Certifying the spin gap of the cation of 2-pyrone in the Pariser–Parr–Pople model

The neutral parent is C₅H₄O₂, with the SMILES O=C1C=CC=CO1. Its seven heavy atoms, numbered in that order, have one π orbital each, and the seven bonds are 1–2–…–7 and 2–7. The Hamiltonian is H = −t Σ hᵢⱼ + Σ εᵢnᵢ + U Σ nᵢ↑nᵢ↓ + Σ Vᵢⱼ(nᵢ − zᵢ)(nⱼ − zⱼ), where hᵢⱼ = Σσ (c†ᵢσ cⱼσ + h.c.) hops along a bond. Here t = 2.4 eV and U = 11.26 eV. The site energy εᵢ is −4 eV on oxygen 1, −12 eV on oxygen 7, and 0 elsewhere. The core charge zᵢ is 2 on atom 7, and 1 elsewhere. The geometry is idealized as flat, with bonds of 1.4 Å, regular rings and radial bonds from the rings. The last sum has each pair of atoms once. At r Å apart, Vᵢⱼ is Ohno's form U/√(1 + (Ur/14.4)²) rounded to 0.01 eV, which at the shortest distances gives 7.59 eV at 1.40 Å, 5.25 eV at 2.425 Å and 4.68 eV at 2.80 Å.

For seven π electrons in this finite lattice model, E(S) is the lowest energy with total spin S. Which spin lies lowest, and by how much?

Bounds are rounded outwards (lower ones down, upper ones up, after a tiny safety margin that can shift even round values). Gaps and percentages come from the rounded numbers.

The Hückel levels are −12.94886, −5.25790, −3.81560, −1.92731, 0.92145, 2.64771 and 4.38050 eV, so seven free electrons leave an open shell, with one in the orbital at −1.92731 eV. Atom by atom, the frontier orbital is (0.36, −0.31, −0.56, −0.14, 0.45, 0.50, −0.05) at −1.92731 eV.

S | multiplets | free electrons | E(S) ≤ (numerical eigenvector)
1/2 | 784 | −45.97 | −32.733
3/2 | 392 | −41.23 | −28.715
5/2 | 48 | −33.33 | −24.156
7/2 | 1 | −16.00 | −15.999

The trial states suggest Δ = E(3/2) − E(1/2) ≈ 4.018 eV, but a positive lower bound on Δ needs a lower bound on E(3/2) above −32.733 eV. We minimize ⟨H⟩ over moments for which ⟨A†B⟩ is a positive semidefinite matrix, and verify the dual solution in interval arithmetic. The sector enters as ⟨A†Z⟩ = 0 for Z = Σnᵢ − 7 and the total Sᶻ − S and S⁺, which annihilate a multiplet's top state. Rung 0 draws A and B from 1, cᵢσ, nᵢ, nᵢ↑nᵢ↓, cᵢ↑cᵢ↓ and the spins Sᵢ, and each later rung adds a family, all together with adjoints, spin-rotated images and i ↔ j.

rung | added | moments | seconds | E(1/2) ≥ | E(3/2) ≥ | Δ ≥ | Δ ≤
0 | – | 294 and 294 | 0.3 | −37.630 | −32.657 | 0.076 | 8.915
1 | nᵢ↓cᵢ↑ on the 7 atoms | 420 and 420 | 0.4 | −35.341 | −31.342 | 1.391 | 6.626
2 | c†c and cc on all 21 pairs (the D, Q and G conditions) | 2100 and 2100 | 38 | −32.883 | −28.814 | 3.919 | 4.168
3 | Sᶻᵢcⱼ↑ + S⁻ᵢcⱼ↓ on the 7 bonds | 2392 and 2392 | 44 | −32.883 | −28.814 | 3.919 | 4.168
4 | nᵢcⱼ↑ on the 7 bonds | 2940 and 2940 | 58 | −32.876 | −28.812 | 3.921 | 4.161
5 | c†ⱼ↓cᵢ↑cᵢ↓ on the 7 bonds | 3680 and 3680 | 74 | −32.860 | −28.807 | 3.926 | 4.145

Rung 0 is the first to prove Δ > 0, and the last bracket is 5.5% as wide as the expected gap. For the other spins, rung 0 without the condition on S⁺ gives E(S) ≥ −26.667 eV for all S ≥ 5/2. So the ground state is a doublet, and these bounds put every other spin at least 3.926 eV higher. Here the sectors are small enough for verified Cholesky factorizations of H − E. With the numerical eigenvectors they give −32.7336 ≤ E(1/2) ≤ −32.7335 eV and −28.7158 ≤ E(3/2) ≤ −28.7157 eV, so 4.0177 ≤ Δ ≤ 4.0179 eV. The differences of each rung's two lower bounds, 3.999, 4.069, 4.069, 4.064 and 4.053 eV from rung 1 on, are only estimates. At rung 2, a rotation-invariant mixture with only ⟨S²⟩ ≥ 15/4 has 854 moments and gives E(3/2) ≥ −29.917 eV, a loss of 1.103 eV. Keeping Sᶻ = 3/2 but dropping the condition on S⁺ gives −28.816 eV, a loss of 0.002 eV.

Some uncertified moments at rung 5, beside the trial states', are:

moment | S = 1/2, optimum | S = 1/2, trial | S = 3/2, optimum | S = 3/2, trial
⟨Sᶻ₁⟩ | 0.318 | 0.321 | 0.341 | 0.333
⟨Sᶻ₂⟩ | −0.053 | −0.050 | −0.010 | −0.033
⟨Sᶻ₃⟩ | 0.111 | 0.113 | 0.303 | 0.319
⟨Sᶻ₄⟩ | −0.014 | −0.016 | 0.340 | 0.376
⟨Sᶻ₅⟩ | 0.058 | 0.056 | 0.100 | 0.090
⟨Sᶻ₆⟩ | 0.038 | 0.036 | 0.181 | 0.155
⟨Sᶻ₇⟩ | 0.041 | 0.041 | 0.244 | 0.260
⟨h₁₂⟩ | 1.143 | 1.144 | 1.031 | 1.091
⟨h₂₃⟩ | 1.059 | 1.068 | 1.091 | 1.132
⟨h₂₇⟩ | 0.924 | 0.920 | 0.844 | 0.848
⟨h₃₄⟩ | 1.242 | 1.250 | 0.332 | 0.226
⟨h₄₅⟩ | 1.234 | 1.246 | 0.832 | 0.785
⟨h₅₆⟩ | 1.248 | 1.258 | 1.271 | 1.371
⟨h₆₇⟩ | 1.177 | 1.189 | 0.678 | 0.702
electrons per orbital at −5.25790 | 1.673 | 1.676 | 1.480 | 1.502
electrons per orbital at −3.81560 | 1.906 | 1.913 | 1.433 | 1.400
electrons per orbital at −1.92731 | 1.319 | 1.325 | 1.247 | 1.281
electrons per orbital at 0.92145 | 0.187 | 0.177 | 0.955 | 0.975
electrons per orbital at 2.64771 | 0.066 | 0.059 | 0.120 | 0.092